Local energies for hard-core bosons on a graph of seven sites and nine bonds

The bonds ⟨ij⟩ are 1–2, 1–3, 2–4, 2–5, 3–5, 3–6, 4–7, 5–7, 6–7. N bosons, at most one to a site, have H = Σ [V nᵢnⱼ − t(bᵢ†bⱼ + bⱼ†bᵢ)]. Enclose the lowest eigenvalue E₀ for
  (a) N = 2; t = 3; V = 1
  (b) N = 2; t = 3 on 2–5, 3–5, 5–7 and 2 elsewhere; V = 8 on 2–5, 3–5, 5–7 and 3 elsewhere
  (c) N = 2; t = 1; V = −1

Bounds are rounded outwards (lower ones down, upper ones up). Percentages come from the rounded numbers as printed.

(a) No off-diagonal element is positive, so by Perron–Frobenius some ground state is nonnegative and has every symmetry. Up to the site permutations (1 4 6)(2 7 3) and (1 4)(3 7), the amplitudes (with their weights) are ψ₁ on 1100000 (6), ψ₂ on 1001000 (3), ψ₃ on 1000100 (3), ψ₄ on 1000001 (3), ψ₅ on 0110000 (3), ψ₆ on 0100100 (3). The weight w counts the configurations that share an amplitude. H is symmetric for the squared norm Σ wψ², and ⟨H⟩ = Σ wψ(Hψ)/Σ wψ². On the amplitudes, H acts as
  (Hψ)₁ = ψ₁ − 3ψ₂ − 3ψ₃ − 3ψ₅
  (Hψ)₂ = −6ψ₁ − 6ψ₄
  (Hψ)₃ = −6ψ₁ − 3ψ₄ − 6ψ₆
  (Hψ)₄ = −6ψ₂ − 3ψ₃ − 6ψ₅
  (Hψ)₅ = −6ψ₁ − 6ψ₄ − 6ψ₆
  (Hψ)₆ = −6ψ₃ − 6ψ₅ + ψ₆
The row sums are −8, −12, −15, −15, −18, −11, so E₀ ≥ −18 (Gershgorin).

For any positive ψ, the lowest level is a weighted average of the entry-by-entry ratios Hψ/ψ, as the overlap of ψ with that nonnegative ground state shows. So the least ratio is a lower bound (Barta), while ⟨H⟩ is an upper bound. ψ = (2, 3, 3, 4, 4, 3) gives Hψ = (−28, −36, −42, −51, −54, −39), with ratios −14, −12, −14, −12.75, −13.5, −13. The least gives E₀ ≥ −14, and ⟨H⟩ = (−336 − 324 − 378 − 612 − 648 − 351)/(24 + 27 + 27 + 48 + 48 + 27) = −883/67 ≤ −13.1791.

ψ = (9, 11, 13, 15, 16, 12) gives Hψ = (−111, −144, −171, −201, −216, −162), with ratios of about −12.33, −13.09, −13.15, −13.4, −13.5, −13.5. The least gives E₀ ≥ −27/2 = −13.5, and ⟨H⟩ = (−5994 − 4752 − 6669 − 9045 − 10368 − 5832)/(486 + 363 + 507 + 675 + 768 + 432) = −4740/359 ≤ −13.2033.

ψ = (46, 59, 70, 83, 89, 67) gives Hψ = (−608, −774, −927, −1098, −1176, −887), with ratios of about −13.22, −13.12, −13.24, −13.23, −13.21, −13.24. The least gives E₀ ≥ −927/70 ≥ −13.2429, and ⟨H⟩ = (−167808 − 136998 − 194670 − 273402 − 313992 − 178287)/(12696 + 10443 + 14700 + 20667 + 23763 + 13467) ≤ −13.2150.

Hence −13.2429 ≤ E₀ ≤ −13.2150, a gap of 0.21% of the trial energy's depth below the best unsymmetrized configuration (at 0). Numerically (uncertified) E₀ ≈ −13.2152, so the lower bound has over 99% of the slack.

(b) Now
  (Hψ)₁ = 3ψ₁ − 2ψ₂ − 3ψ₃ − 2ψ₅
  (Hψ)₂ = −4ψ₁ − 4ψ₄
  (Hψ)₃ = −6ψ₁ − 3ψ₄ − 4ψ₆
  (Hψ)₄ = −4ψ₂ − 3ψ₃ − 4ψ₅
  (Hψ)₅ = −4ψ₁ − 4ψ₄ − 6ψ₆
  (Hψ)₆ = −4ψ₃ − 6ψ₅ + 8ψ₆
The row sums are −4, −8, −13, −11, −14, −2, so E₀ ≥ −14.

ψ = (3, 4, 6, 6, 6, 4) gives Hψ = (−29, −36, −52, −58, −60, −28), with ratios of about −9.67, −9, −8.67, −9.67, −10, −7. The least gives E₀ ≥ −10, and ⟨H⟩ = (−522 − 432 − 936 − 1044 − 1080 − 336)/(54 + 48 + 108 + 108 + 108 + 48) = −725/79 ≤ −9.1772.

ψ = (9, 12, 16, 18, 18, 10) gives Hψ = (−81, −108, −148, −168, −168, −92), with ratios of about −9, −9, −9.25, −9.33, −9.33, −9.2. The least gives E₀ ≥ −28/3 ≥ −9.3334, and ⟨H⟩ = (−4374 − 3888 − 7104 − 9072 − 9072 − 2760)/(486 + 432 + 768 + 972 + 972 + 300) = −1209/131 ≤ −9.2290.

ψ = (37, 49, 67, 76, 76, 42) gives Hψ = (−340, −452, −618, −701, −704, −388), with ratios of about −9.19, −9.22, −9.22, −9.22, −9.26, −9.24. The least gives E₀ ≥ −176/19 ≥ −9.2632, and ⟨H⟩ = (−75480 − 66444 − 124218 − 159828 − 160512 − 48888)/(8214 + 7203 + 13467 + 17328 + 17328 + 5292) ≤ −9.2307.

Hence −9.2632 ≤ E₀ ≤ −9.2307, a gap of 0.35% of the trial energy's depth below the best unsymmetrized configuration (at 0). Numerically E₀ ≈ −9.2308, so the lower bound has over 99% of the slack.

(c) Now
  (Hψ)₁ = −ψ₁ − ψ₂ − ψ₃ − ψ₅
  (Hψ)₂ = −2ψ₁ − 2ψ₄
  (Hψ)₃ = −2ψ₁ − ψ₄ − 2ψ₆
  (Hψ)₄ = −2ψ₂ − ψ₃ − 2ψ₅
  (Hψ)₅ = −2ψ₁ − 2ψ₄ − 2ψ₆
  (Hψ)₆ = −2ψ₃ − 2ψ₅ − ψ₆
The row sums are −4, −4, −5, −5, −6, −5, so E₀ ≥ −6.

ψ = (3, 3, 4, 4, 5, 5) gives Hψ = (−15, −14, −20, −20, −24, −23), with ratios of about −5, −4.67, −5, −5, −4.8, −4.6. The least gives E₀ ≥ −5, and ⟨H⟩ = (−270 − 126 − 240 − 240 − 360 − 345)/(54 + 27 + 48 + 48 + 75 + 75) = −527/109 ≤ −4.8348.

ψ = (13, 13, 17, 17, 20, 19) gives Hψ = (−63, −60, −81, −83, −98, −93), with ratios of about −4.85, −4.62, −4.76, −4.88, −4.9, −4.89. The least gives E₀ ≥ −49/10 = −4.9, and ⟨H⟩ = (−4914 − 2340 − 4131 − 4233 − 5880 − 5301)/(1014 + 507 + 867 + 867 + 1200 + 1083) = −8933/1846 ≤ −4.8391.

ψ = (52, 50, 68, 69, 82, 78) gives Hψ = (−252, −242, −329, −332, −398, −378), with ratios of about −4.85, −4.84, −4.84, −4.81, −4.85, −4.85. The least gives E₀ ≥ −199/41 ≥ −4.8537, and ⟨H⟩ = (−78624 − 36300 − 67116 − 68724 − 97908 − 88452)/(16224 + 7500 + 13872 + 14283 + 20172 + 18252) ≤ −4.8406.

Hence −4.8537 ≤ E₀ ≤ −4.8406, a gap of 0.34% of the trial energy's depth below the best unsymmetrized configuration (at −1). Numerically E₀ ≈ −4.8407, so the lower bound has over 99% of the slack.